Entropy of a five-state model with exclusions up to second neighbours on the square lattice

Each site of the infinite square lattice is in one of the states a, b, c, d, e. Horizontal, vertical and diagonal neighbours may not form the pairs be, cc, cd or dd, in either order. All allowed configurations have weight 1. Bound κ = lim Z^(1/N), where Z sums these weights on a rectangle of N sites with free boundaries. The entropy per site is ln κ.

Bounds are rounded outwards (lower ones down, upper ones up), and the gaps between them come from the printed numbers.

Let λₙ and μₙ be the growth factors of Z per row on an open strip and on a cylinder, with rows of n sites. Building Z column by column instead uses a matrix S that is symmetric, because the weights are mirror symmetric. Rayleigh's principle for S, with half of a strip as trial vector, gives κ^(n−m) ≥ λₙ/λₘ for odd m < n, and tr Sⁿ gives κⁿ ≤ μₙ for even n (Calkin–Wilf).

Each growth factor is the top eigenvalue of a transfer matrix T. Rows equivalent under spatial symmetry, exchanging c with d or exchanging b with e form one class, as do those joined by a slash, which continue alike. Entry (i, j) sums the weights of all rows of class j that can follow one of class i. Rows that are forbidden, or that nothing can follow, are left out.

Strip of 1, on a, b, c: T = [1 2 2; 1 1 2; 1 2 0] has the characteristic factor x³ − 2x² − 7x − 2, so λ₁ ≈ 3.9173.
Strip of 2, on aa, ab/bb, ac, bc: T = [1 6 4 8; 1 3 4 4; 1 6 0 0; 1 3 0 0] maps (29, 19, 15, 9) to (275, 182, 143, 86), so 275/29 ≤ λ₂ ≤ 182/19. Numerically, λ₂ ≈ 9.5490. Closing it changes nothing, so μ₂ = λ₂.
Strip of 3, on aaa, aab, aac, aba/abb/bab/bbb, abc/bbc, aca/cac/cad, acb, bac, bae, bcb/cbc/cbd, bce: T = [1 4 4 10 16 6 8 8 2 12 4; 1 3 4 5 8 6 6 6 1 6 2; 1 4 2 10 8 0 0 4 2 0 0; 1 2 4 5 8 6 4 4 0 6 0; 1 2 2 5 4 0 0 2 0 0 0; 1 4 0 10 0 0 0 0 2 0 0; 1 3 0 5 0 0 0 0 1 0 0; 1 3 2 5 4 0 0 4 1 0 0; 1 2 4 0 0 6 4 4 1 0 2; 1 2 0 5 0 0 0 0 0 0 0; 1 2 0 0 0 0 0 0 1 0 0] maps (51, 34, 29, 30, 16, 19, 12, 19, 18, 10, 5) to (1397, 935, 785, 811, 429, 523, 321, 519, 501, 269, 137), so 321/12 ≤ λ₃ ≤ 501/18. Numerically, λ₃ ≈ 27.170.
Cylinder of 3, on aaa, aab/abb/bbb, aac, abc/bbc: T = [1 14 6 36; 1 7 6 18; 1 14 0 0; 1 7 0 0] maps (20, 12, 9, 5) to (422, 248, 188, 104), so 248/12 ≤ μ₃ ≤ 422/20. Numerically, μ₃ ≈ 20.773.
Cylinder of 4, on aaaa, aaab, aaac, aabb/abab/abbb/bbbb, aabc, abac, abae, abbc/abcb/bbbc, abce, acac/acad, acbc/acbd, bcbc/bcbd, bcec/bced: T = [1 8 8 22 32 16 4 64 16 8 32 16 16; 1 5 8 11 20 10 1 32 4 8 20 8 4; 1 8 2 22 8 4 4 16 4 0 0 0 0; 1 4 8 11 16 8 0 32 0 8 16 8 0; 1 5 2 11 6 2 1 8 2 0 0 0 0; 1 5 2 11 4 4 1 8 0 0 0 0 0; 1 2 8 0 8 4 1 0 4 8 8 0 4; 1 4 2 11 4 2 0 8 0 0 0 0 0; 1 2 2 0 4 0 1 0 2 0 0 0 0; 1 8 0 22 0 0 4 0 0 0 0 0 0; 1 5 0 11 0 0 1 0 0 0 0 0 0; 1 4 0 11 0 0 0 0 0 0 0 0 0; 1 2 0 0 0 0 1 0 0 0 0 0 0] maps (299, 177, 130, 160, 74, 73, 65, 67, 22, 92, 50, 46, 12) to (17975, 10643, 7799, 9623, 4439, 4393, 3914, 4005, 1318, 5495, 3009, 2767, 718), so 5495/92 ≤ μ₄ ≤ 3914/65. Numerically, μ₄ ≈ 60.042.

Each eigenvalue lies between a Rayleigh quotient and the largest ratio (Tv)ᵢ/vᵢ of a positive vector (Collatz–Wielandt), and what follows uses those enclosures unrounded, or the exact values. The table takes the best m, and gives the least gap so far in ln κ over the entropy, Δ ≈ 1.0 per site. The time at n = 5 includes finding μ₅.
n | m | κ ≥ | κ ≤ | gap/Δ | time
2 | 1 | 2.4376 | 3.0902 | 24% | <0.01 s
3 | 1 | 2.6336 | – | 16% | <0.01 s
4 | 3 | 2.6614 | 2.7837 | 4.5% | 0.01 s
5 | 3 | 2.7081 | – | 2.8% | 0.06 s
6 | 3 | 2.7072 | 2.7438 | 1.3% | 0.5 s
7 | 5 | 2.7194 | – | 0.89% | 0.4 s
8 | 5 | 2.7191 | 2.7333 | 0.51% | 13 s

Parity matters here: λ₃/λ₂ = 2.845 exceeds κ. The trial vector may also weight the states a, b, c, d, e along each side of the strip: (6, 6, 3, 3, 2) lifts √(λ₃/λ₁) from 2.6336 to 2.7075, and (1, 1, 0, 1, 1) lifts √(λ₅/λ₃) from 2.7081 to 2.7211.

Altogether 2.7211 ≤ κ ≤ 2.7333, so 1.0010 ≤ ln κ ≤ 1.0056. With activities exp(∓0.2) for state a, μ₈ gives κ ≤ 2.4997 and κ ≤ 3.0206. By convexity, with κ ≥ 2.7211, its share ρ of the sites obeys 0.424 ≤ ρ ≤ 0.523.